Foreseeing from small pieces where a 2-RDM bound needs help: 8 electrons in 7 orbitals of oxamide

Oxamide (C₂H₄N₂O₂, SMILES NC(=O)C(N)=O, with its heavy atoms numbered from the left). Bond lengths in Å: N1–C2 1.34; C2–C4 1.54; N1–H8 1.01. We keep 8 electrons in 7 localized RHF/6-31G orbitals, and freeze the other 38. Filled in the mean field: 1 = σ(N1–C2), 2 = σ(N1–H8), 3 = σ(C2–C4), 4 = p(N1). Empty: 5 = σ*(N1–H8), 6 = σ*(C2–C4), 7 = σ*(N1–C2).

H = Σ h_pq E_pq + ½ Σ (pq|rs)(E_pq E_rs − δ_qr E_ps), where E_pq = a_p†a_q + b_p†b_q, and a and b annihilate up and down electrons. Our bounds are for this finite model, defined by these rounded integrals, with h_pq = h_qp, (pq|rs) = (qp|rs) = (rs|pq) and all others zero. Repulsion integrals under 15 were replaced by their mean field. All energies are in millihartree.
h11 = −4647, h22 = −4073, h33 = −3449, h44 = −3764, h55 = −2882, h66 = −2437, h77 = −3303, h12 = −215, h13 = −127, h15 = −22, h16 = −30, h17 = −276, h23 = 71, h25 = −587, h26 = 3, h27 = −95, h35 = 8, h36 = −355, h37 = 169, h56 = −10, h57 = −33, h67 = 96
(11|11) = 797, (11|22) = 482, (11|33) = 408, (11|44) = 563, (11|55) = 447, (11|66) = 414, (11|77) = 711, (22|22) = 769, (22|33) = 236, (22|44) = 531, (22|55) = 683, (22|66) = 241, (22|77) = 466, (33|33) = 708, (33|44) = 301, (33|55) = 225, (33|66) = 637, (33|77) = 432, (44|44) = 587, (44|55) = 479, (44|66) = 300, (44|77) = 527, (55|55) = 674, (55|66) = 229, (55|77) = 432, (66|66) = 621, (66|77) = 441, (77|77) = 693
(12|12) = 22, (14|14) = 59, (15|15) = 20, (16|16) = 16, (17|17) = 166, (24|24) = 46, (25|25) = 169, (27|27) = 23, (36|36) = 154, (37|37) = 20, (45|45) = 21, (47|47) = 26, (57|57) = 19, (67|67) = 27
(11|12) = 15, (11|17) = 43, (11|23) = −17, (11|25) = 123, (11|27) = 34, (11|36) = 95, (11|37) = −36, (11|67) = −19, (22|12) = 28, (22|15) = 28, (22|16) = −18, (22|17) = 116, (22|25) = 59, (22|26) = 32, (22|35) = −17, (22|36) = 35, (22|37) = −22, (22|56) = 18, (33|15) = −17, (33|16) = 33, (33|17) = −83, (33|25) = 37, (33|26) = −18, (33|27) = 21, (33|35) = 26, (44|12) = 18, (44|17) = 103, (44|25) = 125, (44|36) = 47, (44|37) = −26, (44|56) = 15, (44|57) = −15, (44|67) = −18, (55|12) = 16, (55|15) = 22, (55|16) = −16, (55|17) = 108, (55|26) = 27, (55|35) = −18, (55|36) = 31, (55|37) = −20, (66|16) = 25, (66|17) = −86, (66|25) = 37, (66|26) = −16, (66|27) = 21, (66|35) = 22, (77|25) = 120, (77|27) = 27, (77|36) = 108, (77|37) = −24
(12|15) = 17, (12|17) = 16, (12|27) = 17, (12|57) = 15, (14|24) = 26, (14|47) = 22, (15|57) = 17, (16|67) = −16, (17|25) = 54, (17|36) = −38, (17|67) = −15, (24|45) = 25, (27|57) = 17, (37|67) = 19

We want to raise a lower bound on the energy E of the lowest singlet. In a large molecule, trying every condition would be too slow. Can small pieces of it, as in the method of increments, tell us which to add? The variational 2-RDM (two-electron reduced density matrix) lower bound, or bootstrap, is a semidefinite program. Its unknowns are the one- and two-body moments (expectation values), and it minimizes ⟨H⟩ under conditions that the true state meets. The moments that it finds, the minimizer, need not be those of any state. They can be taken real, and averaged over spin rotations and the changes of orbitals' signs that leave H unchanged. We start with the sum rules ⟨N⟩ = 8, ⟨E_pq N⟩ = 8⟨E_pq⟩ and ⟨S²⟩ = 0, and with ⟨O†O⟩ ≥ 0 for every O that removes two electrons (the P condition), adds two (Q) or moves one (G). At each step we try several further conditions, and keep the cheapest that gains at least half as much as the best.

For orbital 1, say, α1 = a1†a1, β1 = b1†b1, α1′ = 1 − α1, n1 = E11, m1 = 2 − n1, S1 is its spin, and z1, s1 and d1 project on zero, single and double occupation. A configuration lists the number of electrons in each orbital. The upper bound comes from a truncated configuration-interaction (CI) trial state, here multireference CISD (up to two electrons moved from 2222000 or 2022200), at −19219.167. Its main configurations, with their weights rounded down, are 2222000 98.0%, 2022200 0.71%, 2202020 0.59%, 0222002 0.40%, 1122101 0.13%, 1212011 0.06%. We build several such states with the help of full CI, which is affordable here, and pick one with a small error. Full CI also guides the search, by showing how much is left to gain. Numbers are computed in floating point unless they are called proved. Proved bounds are rounded outwards. Unproved energies and gains can be off by 1 in their last digit, as we round them so that they add up. Working uses the printed numbers, an expectation value given without working uses the unrounded moments, and a 0 may be a small number rounded.

We group each empty orbital with the filled one with which it has the largest exchange integral (pq|pq), which gives {1,7}, {2,5}, {3,6} and {4}. A piece is a few of these groups, with the other orbitals frozen at their mean-field occupations. P, Q and G are exact for two electrons or two holes, so the error starts with pairs of groups. We compare them with the lowest singlet of each such piece that has two to four empty orbitals.
piece | filled orbitals | largest integral that excites both | gap
{1,2,5,7} | σ(N1–C2) and σ(N1–H8) | (17|25) = 54 | 0.535
{1,3,6,7} | σ(N1–C2) and σ(C2–C4) | (17|36) = −38 | 0.415
{2,3,5,6} | σ(N1–H8) and σ(C2–C4) | none | 0.022
If these errors simply added, the whole bound's would be 0.972.

Step 1. P, Q and G give −19220.929, which leaves a gap of 1.762. We show a few of the moments, rounded, in units of 10⁻⁴. We mostly pick ones that differ a lot from the trial state's, or that a test below depends on.
moment | meaning | trial state | minimizer
m3n5 | holes in σ(C2–C4) times electrons in σ*(N1–H8) | 2 | 92
m3n6 | holes in σ(C2–C4) times electrons in σ*(C2–C4) | 246 | 267
m3n7 | holes in σ(C2–C4) times electrons in σ*(N1–C2) | 9 | 62
n5n6 | electrons in σ*(N1–H8) times electrons in σ*(C2–C4) | 2 | 86
E63² | a pair from σ(C2–C4) to σ*(C2–C4) | −1534 | −1579
E71² | a pair from σ(N1–C2) to σ*(N1–C2) | −1272 | −1307
E76² | a pair from σ*(C2–C4) to σ*(N1–C2) | 17 | 46
Against the trial state, the minimizer changes the terms of H that move no electrons by +2.81. Among the others, it saves most on moving a pair from σ(C2–C4) to σ*(C2–C4) (−0.70), then a pair from σ(N1–C2) to σ*(N1–C2) (−0.57), then two electrons from σ(N1–C2) and σ(N1–H8) to σ*(N1–H8) and σ*(N1–C2) (−0.50).
With K = n5 + n6 + n7 electrons excited, ⟨K(K − 1)⟩/⟨K⟩ would be 1 for double excitations alone. It is 1.02 in the trial state and 1.94 in the minimizer, whose excitations come in larger bunches.

To find the numbered tests, we scan thousands of simple inequalities at the minimizer, and pick a few that it breaks, favouring short ones with a large estimated gain.

Erdahl's T1 condition is ⟨O†O + OO†⟩ ≥ 0 for any sum O of products of three annihilators. The three-body terms cancel.
(1) This tests the amplitude for moving a pair from σ*(C2–C4) to σ*(N1–C2) with the T1 operators u = a3a6b6 and v = a3a7b7, writing (u,v) for ⟨u†v + vu†⟩.
(u,u) = ⟨α3α6β6 + α3′α6′β6′⟩ = ⟨½ m3 + d6 − ½ m3n6⟩ = ½(137) + 66 − ½(267) = 1
(v,v) = ⟨α3α7β7 + α3′α7′β7′⟩ = ⟨½ m3 + d7 − ½ m3n7⟩ = ½(137) + 51 − ½(62) = 88.5
(u,v) = ⟨a7†b7†b6a6⟩ = ⟨½ E76²⟩ = ½(46) = 23
For O = 5u − v, (O,O) = 25(1) + 88.5 − 10(23) = −116.5, which is impossible. The trial state gives 46.

(2) An odd number of electrons in σ(C2–C4), σ*(C2–C4) and σ*(N1–C2) leaves a net spin. With Y = m3 − n6 − n7 + 1 and T = S3 + S6 − S7, Y + 2Tz is odd, so its square is at least 1, and averaging over rotations gives 3Y² + 4T² ≥ 3.
⟨Y²⟩ = ⟨1 + 3 m3 − n6 − n7 + 2 z3 + 2 d6 + 2 d7 − 2 m3n6 − 2 m3n7 + 2 n6n7⟩ = 10000 + 3(137) − 138 − 120 + 2(66) + 2(66) + 2(51) − 2(267) − 2(62) + 2(52) = 9965
⟨T²⟩ = ⟨¾ s3 + ¾ s6 + ¾ s7 + 2 S3·S6 − 2 S3·S7 − 2 S6·S7⟩ = ¾(5) + ¾(7) + ¾(17) + 2(−4) − 2(0) − 2(0) = 13.75
⟨3Y² + 4T² − 3⟩ = 3(9965) + 4(13.75) − 30000 = −50, which is impossible. The trial state gives 3.

T2 is like T1, but for products of a creator followed by two annihilators. Braces limit O to some orbitals. Doublet or quartet limits O to that spin. We can ask that a few orbitals have a positive reduced density matrix, with only the electron numbers and spins that the other orbitals can complete. Its higher moments are new unknowns, shared with any other condition on those orbitals.
A condition's cost is its number of Lagrange multipliers: one for an equation or inequality, and r(r + 1)/2 for each spin block with r rows, which makes 3724 for P, Q and G. Its gain is the rise in the bound when we add it and solve again. Its gain in its piece is defined in the same way, for the piece made of its own orbitals, with the conditions kept so far that lie there.
condition | cost | gain in its piece | gain
T1 on {1,2,5,7} | 220 | 0.496 | 0.240
T1 on {1,3,6,7} | 220 | 0.401 | 0.320
T1 on {2,3,5,6} | 220 | 0.019 | 0.069
quartet T2 on {2,3,5,6} | 300 | 0.019 | 0.115
density matrix of {1,2,5,7} | 902 | 0.535 | 0.607
density matrix of {1,3,6,7} | 902 | 0.415 | 0.542
We keep T1 on {1,3,6,7}, and the gap falls to 1.442.

Step 2.
moment | meaning | trial state | minimizer
m2m3 | holes in σ(N1–H8) times holes in σ(C2–C4) | 2 | 87
m2n5 | holes in σ(N1–H8) times electrons in σ*(N1–H8) | 305 | 320
m3n5 | holes in σ(C2–C4) times electrons in σ*(N1–H8) | 2 | 94
m3n6 | holes in σ(C2–C4) times electrons in σ*(C2–C4) | 246 | 261
E63² | a pair from σ(C2–C4) to σ*(C2–C4) | −1534 | −1578
⟨K(K − 1)⟩/⟨K⟩ is 1.85, against 1.02 in the trial state.

The negative eigenvalues of the whole T1 matrix, over spin orbitals, add up to −414 in those units, with most weight on products of the orbitals 356 (10%), 127 (9%), 256 (7%) and 125 (6%). Those of T2 add up to −2028, led by 5†17 (4%), 7†25 (3%), 5†25 (3%) and 1†25 (3%).

(3) An odd number of electrons in σ(C2–C4), σ*(N1–H8) and σ*(C2–C4) leaves a net spin. With Y = m3 − n5 − n6 + 1 and T = S3 + S5 + S6, Y + 2Tz is odd, so 3Y² + 4T² ≥ 3.
⟨Y²⟩ = ⟨1 + 3 m3 − n5 − n6 + 2 z3 + 2 d5 + 2 d6 − 2 m3n5 − 2 m3n6 + 2 n5n6⟩ = 10000 + 3(135) − 171 − 137 + 2(63) + 2(79) + 2(65) − 2(94) − 2(261) + 2(80) = 9961
⟨T²⟩ = ⟨¾ s3 + ¾ s5 + ¾ s6 + 2 S3·S5 + 2 S3·S6 + 2 S5·S6⟩ = ¾(8) + ¾(14) + ¾(8) + 2(−3) + 2(−5) + 2(3) = 12.5
⟨3Y² + 4T² − 3⟩ = 3(9961) + 4(12.5) − 30000 = −67, which is impossible. The trial state gives 14.

(4) This tests the amplitude for moving a pair from σ*(N1–H8) to σ*(N1–C2) with the T1 operators u = a2a5b5 and v = a2a7b7.
(u,u) = ⟨α2α5β5 + α2′α5′β5′⟩ = ⟨½ m2 + d5 − ½ m2n5⟩ = ½(167) + 79 − ½(320) = 2.5
(v,v) = ⟨α2α7β7 + α2′α7′β7′⟩ = ⟨½ m2 + d7 − ½ m2n7⟩ = ½(167) + 49 − ½(78) = 93.5
(u,v) = ⟨a7†b7†b5a5⟩ = ⟨½ E75²⟩ = ½(54) = 27
For O = 5u − v, (O,O) = 25(2.5) + 93.5 − 10(27) = −114, which is impossible. The trial state gives 63.

T2′ extends T2 by letting each of its two squares add its own single annihilators, on any of the same orbitals, to O.
condition | cost | gain in its piece | gain
T1 on {1,2,5,7} | 220 | 0.496 | 0.254
quartet T2 on {2,3,5,6} | 300 | 0.019 | 0.104
T1 on {1,3,4,6,7} | 875 | 0.068 | 0.071
density matrix of {1,2,5,7} | 902 | 0.535 | 0.629
density matrix of {1,3,6,7} | 902 | 0.014 | 0.222
density matrix of {2,3,5,6} | 902 | 0.022 | 0.210
quartet T2 on {1,3,4,6,7} | 1275 | 0.082 | 0.091
T2′ on {1,2,5,7} | 2928 | 0.535 | 0.505
T2′ on {1,3,6,7} | 2928 | 0.014 | 0.135
We keep the density matrix of {1,2,5,7}, and the gap falls to 0.813.

Step 3.
moment | meaning | trial state | minimizer
d6 | σ*(C2–C4) doubly occupied | 60 | 65
m3n5 | holes in σ(C2–C4) times electrons in σ*(N1–H8) | 2 | 91
n5n6 | electrons in σ*(N1–H8) times electrons in σ*(C2–C4) | 2 | 94
S5·S6 | spin correlation of σ*(N1–H8) and σ*(C2–C4) | 0 | 6
E63² | a pair from σ(C2–C4) to σ*(C2–C4) | −1534 | −1574
⟨K(K − 1)⟩/⟨K⟩ is 1.60, against 1.02 in the trial state.

(5) The spin of σ*(N1–H8) can couple to σ*(C2–C4) only while that holds one electron, and S5·S6 is −¾ in a singlet and ¼ in a triplet. So S5·S6 ≤ ¼ s6.
⟨¼ s6 − S5·S6⟩ = ¼(7) − 6 = −4.25, which is impossible. The trial state gives 1.8.

From here on, if no candidate gains much, we also try T2′ on one or two pieces of three groups, which we pick by an estimate on the whole molecule.
condition | cost | gain in its piece | gain
T1 on {1,3,4,6,7} | 875 | 0.068 | 0.044
T2′ on {1,2,5,7} | 2928 | 0.000 | 0.000
T2′ on {2,3,5,6} | 2928 | 0.022 | 0.111
quartet T2 on {1,2,3,5,6,7} | 4095 | 0.200 | 0.258
The last addition has cut the gain of T2′ on {1,2,5,7} from 0.505 to 0.000. We keep quartet T2 on {1,2,3,5,6,7}, and the gap falls to 0.555.

Step 4. The unit is now 10⁻⁵.
moment | meaning | trial state | minimizer
m2m3 | holes in σ(N1–H8) times holes in σ(C2–C4) | 21 | 603
m2n5 | holes in σ(N1–H8) times electrons in σ*(N1–H8) | 3049 | 3076
m4n5 | holes in p(N1) times electrons in σ*(N1–H8) | 47 | 98
n5n6 | electrons in σ*(N1–H8) times electrons in σ*(C2–C4) | 20 | 627
E63² | a pair from σ(C2–C4) to σ*(C2–C4) | −15338 | −15664
Against the trial state, the minimizer changes the terms of H that move no electrons by +1.38. Among the others, it saves most on moving a pair from σ(C2–C4) to σ*(C2–C4) (−0.50), then a pair from σ(N1–C2) to σ*(N1–C2) (−0.39), then two electrons from σ(N1–C2) and σ(N1–H8) to σ*(N1–H8) and σ*(N1–C2) (−0.27).
⟨K(K − 1)⟩/⟨K⟩ is 1.40, against 1.02 in the trial state.

The negative eigenvalues of T1 add up to −198, led by 245 (21%), 177 (14%), 117 (11%) and 157 (10%). Those of T2 add up to −1517, led by 6†36 (9%), 5†25 (8%), 1†45 (7%) and 3†36 (6%).

(6) This tests the amplitude for moving an electron from σ(N1–C2) to σ(N1–H8) with the T1 operators u = a2a4a5, v = a1a4a5 and w = a2a4a6.
(u,u) = ⟨α2α4α5 + α2′α4′α5′⟩ = ⟨½ n5 + ¼ m2m4 − ¼ m2n5 − ¼ m4n5 + ⅓ S2·S4 + ⅓ S2·S5 + ⅓ S4·S5⟩ = 1
(v,v) = ⟨α1α4α5 + α1′α4′α5′⟩ = ⟨½ n5 + ¼ m1m4 − ¼ m1n5 − ¼ m4n5 + ⅓ S1·S4 + ⅓ S1·S5 + ⅓ S4·S5⟩ = 765
(w,w) = ⟨α2α4α6 + α2′α4′α6′⟩ = ⟨½ n6 + ¼ m2m4 − ¼ m2n6 − ¼ m4n6 + ⅓ S2·S4 + ⅓ S2·S6 + ⅓ S4·S6⟩ = 507
(u,v) = ⟨−a2†a1α4′ + a2†a1α5⟩ = ⟨−⅙ E21m4 + ⅙ E21n5 − ⅙ E24E41 − ⅙ E51E25⟩ = 58
(u,w) = ⟨a6†a5 − a6†a5α2′ − a6†a5α4′⟩ = ⟨½ E65 − ⅙ E65m2 − ⅙ E65m4 − ⅙ E62E25 − ⅙ E64E45⟩ = −29
(v,w) = ⟨a2†a6†a5a1⟩ = ⟨⅙ E21E65 − ⅙ E61E25⟩ = 12
For O = 15u − v + w, (O,O) = 225(1) + 765 + 507 − 30(58) + 30(−29) − 2(12) = −1137, which is impossible. The trial state gives 1267.

condition | cost | gain in its piece | gain
T1 on {1,2,5,7} | 220 | 0.000 | 0.000
T1 on {1,2,4,5,7} | 875 | 0.002 | 0.011
T1 on {2,3,4,5,6} | 875 | 0.030 | 0.001
density matrix of {1,3,6,7} | 902 | 0.014 | 0.042
T2′ on {2,3,5,6} | 2928 | 0.022 | 0.005
T2′ on {1,2,4,5,7} | 10455 | 0.002 | 0.071
T2′ on {1,2,3,5,6,7} | 30201 | 0.198 | 0.297
We keep T2′ on {1,2,3,5,6,7}, and the gap falls to 0.258.

At four of the four steps, a condition with the largest gain in its piece also gained most in the whole. But at one of those steps it shared that largest gain with one that did worse in the whole. These four additions cost 35418. Leaving out each addition in turn would lose 0.000, 0.012, 0.000 and 0.297. So quartet T2 on {1,2,3,5,6,7}, for one, could now be dropped. For comparison, P, Q and G would leave 0.574 with all of T1 at a cost of 6958, or 0.234 with all of T2′ at a cost of 74781.

For the conditions that we kept, the Lagrange multipliers write H as a constant plus terms with nonnegative expectation values (a sum-of-squares certificate, too long to print). Rounding them and the trial state, checking in exact arithmetic and rounding the result outwards proves −19219.426 ≤ E ≤ −19219.167.
Evaluating the certificate in the trial state shows where the remaining gap is, rounded so as to add up: 0.014 in P, 0.006 in Q, 0.034 in G, 0.001 in T1 on {1,3,6,7}, 0.013 in the density matrix of {1,2,5,7} and 0.190 in T2′ on {1,2,3,5,6,7}. The other condition has under 0.001. Full CI gives −19219.379, so 0.212 of the gap is the trial state's own error.